Ground-state bootstrap of three planar rotors with cosine coupling

The angles φⱼ have period 2π, and nⱼ = −i ∂/∂φⱼ has no cut-off. H = n₁² + n₂² + n₃² + V, with
  V = −4 cos φ₁ − 4 cos φ₂ − 4 cos φ₃ + 4 cos(φ₁ + φ₂) + 2 cos(φ₂ + φ₃).
Bound the ground energy E₀ on both sides.

Bounds, including derived ones, are rounded outwards (lower ones down, upper ones up). Gaps and growth factors come from the printed numbers.

The ground state is invariant under (φ₁, φ₂, φ₃) → (−φ₁, −φ₂, −φ₃). For an angle θ, write i[H, θ] = 2κm with [θ, m] = i, and V′ = i[m, V]. The stationarity of m sin tθ is the recursion 2κt⟨m cos tθ m⟩ = ⟨V′ sin tθ⟩ − ½κt³⟨cos tθ⟩. For instance, at t = 1:
  θ = φ₁ + φ₂: κ = 2, m = 0.5n₁ + 0.5n₂, V′ = 2 sin φ₁ + 2 sin φ₂ − 4 sin(φ₁ + φ₂) − sin(φ₂ + φ₃)
    ⟨m cos θ m⟩ = −0.5 + 0.25⟨cos φ₁⟩ + 0.25⟨cos φ₂⟩ − 0.25⟨cos(φ₁ + φ₂)⟩ − 0.125⟨cos(φ₁ − φ₃)⟩ − 0.25⟨cos(2φ₁ + φ₂)⟩ − 0.25⟨cos(φ₁ + 2φ₂)⟩ + 0.5⟨cos(2φ₁ + 2φ₂)⟩ + 0.125⟨cos(φ₁ + 2φ₂ + φ₃)⟩
  θ = φ₁: κ = 1, m = n₁, V′ = 4 sin φ₁ − 4 sin(φ₁ + φ₂)
    ⟨m cos θ m⟩ = 1 − 0.25⟨cos φ₁⟩ − ⟨cos φ₂⟩ − ⟨cos 2φ₁⟩ + ⟨cos(2φ₁ + φ₂)⟩
  θ = φ₂ + φ₃: κ = 2, m = 0.5n₂ + 0.5n₃, V′ = 2 sin φ₂ + 2 sin φ₃ − 2 sin(φ₁ + φ₂) − 2 sin(φ₂ + φ₃)
    ⟨m cos θ m⟩ = −0.25 + 0.25⟨cos φ₂⟩ + 0.25⟨cos φ₃⟩ − 0.25⟨cos(φ₁ − φ₃)⟩ − 0.25⟨cos(φ₂ + φ₃)⟩ − 0.25⟨cos(2φ₂ + φ₃)⟩ − 0.25⟨cos(φ₂ + 2φ₃)⟩ + 0.25⟨cos(φ₁ + 2φ₂ + φ₃)⟩ + 0.25⟨cos(2φ₂ + 2φ₃)⟩

For a real periodic F, H is the local energy ε = (H exp F)/exp F plus a positive form in the operators ∂ⱼ − ∂ⱼF. Take
  F = 0.96 cos φ₁ + 0.76 cos φ₂ + 1.13 cos φ₃ − 0.74 cos(φ₁ + φ₂) − 0.43 cos(φ₂ + φ₃)
  ∂₁F = −0.96 sin φ₁ + 0.74 sin(φ₁ + φ₂)
  ∂₂F = −0.76 sin φ₂ + 0.74 sin(φ₁ + φ₂) + 0.43 sin(φ₂ + φ₃)
  ∂₃F = −1.13 sin φ₃ + 0.43 sin(φ₂ + φ₃)
  ε = −2.12055 − 2.4776 cos φ₁ − 2.0437 cos φ₂ − 2.5432 cos φ₃ + 0.4608 cos 2φ₁ + 2.52 cos(φ₁ + φ₂) − 0.3182 cos(φ₁ − φ₃) + 0.2888 cos 2φ₂ + 1.14 cos(φ₂ + φ₃) + 0.63845 cos 2φ₃ − 0.7104 cos(2φ₁ + φ₂) − 0.5624 cos(φ₁ + 2φ₂) − 0.3268 cos(2φ₂ + φ₃) − 0.4859 cos(φ₂ + 2φ₃) + 0.5476 cos(2φ₁ + 2φ₂) + 0.3182 cos(φ₁ + 2φ₂ + φ₃) + 0.1849 cos(2φ₂ + 2φ₃)
A sum of squares proves ε ≥ −7.18, so E₀ ≥ −7.18.

At level L, an operator O combines products of up to L of V's exponentials, and of up to L − 1 with one nⱼ. Every state has ⟨O†O⟩ ≥ 0, and the ground state is stationary and has ⟨O†[H, O]⟩ ≥ 0 too. The least and greatest ⟨H⟩ that they allow bound E₀, by exactly checked semidefinite duals. The gap is from the lower bound to the best trial energy, relative to the zero-point energy, E₀ − min V ≈ 3.87.

L | operators | lower, from ⟨O†O⟩ alone | lower | upper | gap | seconds
1 | 14 | −7.00 | −6.81 | none | 0.12 | 0.07
2 | 78 | −6.402 | −6.3679 | −5.28 | 0.0026 | 13

Trial states give E₀ ≤ −5.94 (a product state) and E₀ ≤ −6.3578 (all |nⱼ| ≤ 9). With constraints left out at level 2:

restriction | lower | distance from the best trial energy grows by
no exponential multiplies an nⱼ | −6.448 | ×8.9
⟨O†[H, O]⟩ ≥ 0 only at level 1, stationarity kept | −6.398 | ×4.0
no new operator uses φ₁ + φ₂ | −6.409 | ×5.1

The constraints bound other means too. The last two columns are uncertified.

mean of | certified at level 2, with ⟨H⟩ ≤ the trial energy | an optimum of ⟨O†O⟩ ≥ 0 at level 1 | product state
cos(φ₁ + φ₂) | [−0.606, −0.535] | −0.54 | −0.45
cos(φ₂ + φ₃) | [−0.460, −0.382] | −0.34 | −0.30
cos φ₁ | [0.701, 0.730] | 0.65 | 0.70
cos φ₂ | [−0.34, −0.22] | −0.030 | −0.11

The mean of −4 cos φ₂ is provably positive, so that term is frustrated. O = −0.7 sin φ₁ − sin φ₂ − 0.3 sin φ₃ − 0.2 sin(φ₁ + φ₂) has zero mean, ⟨O[H, O]⟩ ≤ 0.901 and ⟨O²⟩ ≥ 1.522, so E₁ − E₀ ≤ 0.592 (diagonalization gives 0.467). The harmonic approximation min V + ½Σω, with min V ≈ −10.232 and ω ≈ 1.32, 3.24, 4.19, gives −5.857, which is provably too high.